Does a stack of two dielectric layers reflect at every angle up to 90°?

An infinite stack of period 1 has thicknesses d = 0.2 and 0.8 and permittivities ε = 10 and 8. Let ν be the period over the vacuum wavelength, and λ = (2πν)². Light that has angle θ in vacuum obeys −(p u′)′ = λ w u, with p = 1 and w = ε − sin²θ for TE waves, or p = 1/ε and w = 1 − sin²θ/ε for TM waves. The first gap runs from ν₁ to ν₂. Is any frequency in it for both polarizations and all θ ≤ 90°?

Bounds are rounded outwards (lower ones down, upper ones up). Percentages come from the printed numbers.

As θ grows w falls, so by min–max every edge rises, and only ν₂ at 0° and ν₁ at 90° matter. At 0° the two polarizations have the same bands, so start there with TE. The edges are the two lowest antiperiodic eigenvalues λⱼ = 1/xⱼ, and by Hadamard's theorem the period's transfer matrix has (2 + tr T)/4 = Π(1 − λxⱼ). A layer with r = d/p, m = wd and φ² = λrm multiplies (u, pu′) by [[cos φ, r sin φ/φ], [−λm sin φ/φ, cos φ]]. The running product T is a power series with exact rational coefficients, shown here cut short and rounded:

through layer | r | m | T₁₁ | T₁₂ | T₂₁ | T₂₂
1 | 0.2 | 2 | 1 − 0.2λ + 0.0066667λ² | 0.2 − 0.013333λ | −2λ + 0.13333λ² | 1 − 0.2λ + 0.0066667λ²
2 | 0.8 | 6.4 | 1 − 4.36λ + 3.0829λ² | 1 − 1.368λ | −8.4λ + 11.995λ² | 1 − 4.04λ + 2.7885λ²

The full, unrounded product has
(2 + tr T)/4 ≈ 1 − 2.1 λ + 1.4678667 λ² − 0.41021760 λ³ + 0.061406160 λ⁴ − 0.0057191969 λ⁵ + …

The xⱼ are the Green's operator's eigenvalues, all positive, and Newton's identities give its traces sₙ = Σ xⱼⁿ:
s₁ = Σr Σm/4 = 1×8.4/4 = 2.1
s₂ ≈ 2.1 s₁ − 1.4678667 × 2 ≈ 1.4742666
s₃ ≈ 2.1 s₂ − 1.4678667 s₁ + 0.41021760 × 3 ≈ 1.2440926
s₄ ≈ 2.1 s₃ − 1.4678667 s₂ + 0.41021760 s₁ − 0.061406160 × 4 ≈ 1.0643999
s₅ ≈ 2.1 s₄ − 1.4678667 s₃ + 0.41021760 s₂ − 0.061406160 s₁ + 0.0057191969 × 5 ≈ 0.91349085

Since x₁ ≤ s₁, ν₁ ≥ 0.109 (Lyapunov, Krein). The ratio sₙ/sₙ₋₁ bounds x₁ from below, being a weighted mean of the xⱼ. Likewise the roots of (s₃ − xs₂)(s₅ − xs₄) = (s₄ − xs₃)² are Ritz values, and bound x₁ and x₂ from below. From these s₂ to s₅, x² − 1.050095x + 0.1641603 ≈ 0, so x₁ ≥ 0.85898 and x₂ ≥ 0.191. Each leaves less of s₅ for the other: x₁⁵ + x₂⁵ ≤ s₅, with x₂ ≤ x₁, gives x₁ ≤ 0.98202 and x₂ ≤ 0.851. The exact traces confirm all four. Without rounding, in terms of ν = 1/(2π√x), and ending at other traces, against a true gap of about 0.007770 (uncertified, from the roots of 2 + tr T):

last trace | ν₁ | ν₂ | share of the gap proved
1 | ≥ 0.109 | ≥ 0.155 | none
2 | [0.144, 0.190] | ≥ 0.171 | none
3 | [0.153, 0.174] | ≥ 0.172 | none
4 | [0.157, 0.172] | [0.172, 0.667] | none
5 | [0.160, 0.172] | [0.172, 0.365] | none
6 | [0.1629, 0.1713] | [0.172, 0.213] | 9.01%
7 | [0.1672, 0.1699] | [0.1745, 0.1801] | 59.2%
8 | [0.16855, 0.16890] | [0.17613, 0.17686] | 93.1%
9 | [0.168703, 0.168740] | [0.176445, 0.176532] | 99.2%

For TM at 90°:

through layer | r | m | T₁₁ | T₁₂ | T₂₁ | T₂₂
1 | 2 | 0.18 | 1 − 0.18λ + 0.0054λ² | 2 − 0.12λ | −0.18λ + 0.0108λ² | 1 − 0.18λ + 0.0054λ²
2 | 6.4 | 0.7 | 1 − 3.572λ + 2.1741λ² | 8.4 − 10.531λ | −0.88λ + 1.0627λ² | 1 − 3.82λ + 2.3742λ²

The full, unrounded product has
(2 + tr T)/4 ≈ 1 − 1.848 λ + 1.1370867 λ² − 0.27976471 λ³ + 0.036870422 λ⁴ − 0.0030233889 λ⁵ + …

s₁ = Σr Σm/4 = 8.4×0.88/4 = 1.848
s₂ ≈ 1.848 s₁ − 1.1370867 × 2 ≈ 1.1409306
s₃ ≈ 1.848 s₂ − 1.1370867 s₁ + 0.27976471 × 3 ≈ 0.84639766
s₄ ≈ 1.848 s₃ − 1.1370867 s₂ + 0.27976471 s₁ − 0.036870422 × 4 ≈ 0.63632936
s₅ ≈ 1.848 s₄ − 1.1370867 s₃ + 0.27976471 s₂ − 0.036870422 s₁ + 0.0030233889 × 5 ≈ 0.47968166

From these s₂ to s₅, x² − 0.9040575x + 0.1129453 ≈ 0, so x₁ ≥ 0.75432 and x₂ ≥ 0.149. Then x₁ ≤ 0.86334 and x₂ ≤ 0.749. The exact traces confirm all four. Without rounding, in terms of ν = 1/(2π√x), and ending at other traces, against a true gap of about 0.007302:

last trace | ν₁ | ν₂ | share of the gap proved
1 | ≥ 0.117 | ≥ 0.165 | none
2 | [0.153, 0.203] | ≥ 0.183 | none
3 | [0.163, 0.185] | ≥ 0.183 | none
4 | [0.168, 0.184] | [0.183, 0.722] | none
5 | [0.171, 0.184] | [0.183, 0.412] | none
6 | [0.1735, 0.1830] | [0.184, 0.236] | 13.7%
7 | [0.1782, 0.1818] | [0.1854, 0.1927] | 49.3%
8 | [0.18008, 0.18057] | [0.18717, 0.18812] | 90.4%
9 | [0.180300, 0.180354] | [0.18757, 0.18769] | 98.8%

So ν₁ at 90° lies in [0.180300, 0.180354] for TM, and nine traces likewise put it in [0.179207, 0.179237] for TE, against [0.176445, 0.176532] for ν₂ at 0°. Hence the first gaps share no frequency, even for TE alone.